Energy bounds for the spin-3/2 Heisenberg–XX chain with Thue–Morse bonds

An infinite chain has spins Sₙ of length 3/2 (ħ = 1). A bond of type A adds Sₙ·Sₙ₊₁ to H, and one of type B adds 0.75 (SˣₙSˣₙ₊₁ + SʸₙSʸₙ₊₁). The letters are those of the infinite word that A → AB, B → BA generates. Bound the ground-state energy per site, e.

Bounds are rounded outwards (lower ones down, upper ones up). Gaps come from the printed bounds.

The word begins ABBABAABBAABABBABAABABBA. The letter counts transform by [[1, 1], [1, 1]], with leading eigenvalue 2, so A and B have frequencies 1/2 and 1/2. Counting longer words in the substituted ones gives theirs likewise. Share each term equally among the windows of three spins that hold it. H is the sum of the windows' operators, so e is at least the mean of their lowest levels.

bonds | frequency | operator | lowest level
AA | 1/6 | 0.5 S₁·S₂ + 0.5 S₂·S₃ | −3
AB | 1/3 | 0.5 S₁·S₂ + 0.375 (Sˣ₂Sˣ₃ + Sʸ₂Sʸ₃) | −2.49525
BA | 1/3 | 0.375 (Sˣ₁Sˣ₂ + Sʸ₁Sʸ₂) + 0.5 S₂·S₃ | −2.49525
BB | 1/6 | 0.375 (Sˣ₁Sˣ₂ + Sʸ₁Sʸ₂) + 0.375 (Sˣ₂Sˣ₃ + Sʸ₂Sʸ₃) | −1.90820

So e ≥ −2.4816.

On four spins equal shares give −2.4586. Shares may depend on the word, if they still add up along the chain. These optimized and rounded ones do better:

bonds | frequency | operator | lowest level
AAB | 1/6 | 0.3 S₁·S₂ + 0.5 S₂·S₃ + 0.25 (Sˣ₃Sˣ₄ + Sʸ₃Sʸ₄) | −2.97972
ABA | 1/6 | 0.2 S₁·S₂ + 0.2 (Sˣ₂Sˣ₃ + Sʸ₂Sʸ₃) + 0.2 S₃·S₄ | −1.73480
ABB | 1/6 | 0.2 S₁·S₂ + 0.4 (Sˣ₂Sˣ₃ + Sʸ₂Sʸ₃) + 0.15 (Sˣ₃Sˣ₄ + Sʸ₃Sʸ₄) | −1.95124
BAA | 1/6 | 0.3 (Sˣ₁Sˣ₂ + Sʸ₁Sʸ₂) + 0.5 S₂·S₃ + 0.3 S₃·S₄ | −3.09794
BAB | 1/6 | 0.3 (Sˣ₁Sˣ₂ + Sʸ₁Sʸ₂) + 0.6 S₂·S₃ + 0.25 (Sˣ₃Sˣ₄ + Sʸ₃Sʸ₄) | −3.16923
BBA | 1/6 | 0.1 (Sˣ₁Sˣ₂ + Sʸ₁Sʸ₂) + 0.3 (Sˣ₂Sˣ₃ + Sʸ₂Sʸ₃) + 0.2 S₃·S₄ | −1.58599

So e ≥ −2.4199.

From above, cut the chain into blocks in symmetrized ground states, so that cut bonds average to zero. For example, open blocks have ground energies −3.750 for A, −2.102 for B, −7.793 for AAB, −8.228 for ABA, −6.892 for ABB and −6.657 for BAB. Optimized cuts give e ≤ −1.463 for blocks of up to 2 spins, −1.883 for 4, −2.061 for 6 and −2.115 for 8. With up to six, the main blocks are BABAA (44% of the spins), ABBAA (31%) and BAABA (12%). After 10 substitutions A and B become blocks of 1024 and 1024 spins that tile the chain with the frequencies of A and B. On them, matrix-product states of bond dimension 16 have energies of at most −2366.19 and −2367.09, so the mean energy over the mean length gives e ≤ −2.311.

In the optimized lower bounds below, each window may pass to the next any operator on their common spins, which can beat the shares printed above. A gap is the distance to −2.311, as a fraction of |e| ≈ 2.311.

spins | words | equal shares | gap | optimized | gap | time
3 | 4 | −2.4816 | 7.4% | −2.455 | 6.2% | 0.4 s
4 | 6 | −2.4586 | 6.4% | −2.398 | 3.8% | 2 s

Hence −2.398 ≤ e ≤ −2.311. The lower bound comes from the optimized windows of four spins in this table, by a separate certificate that is not printed.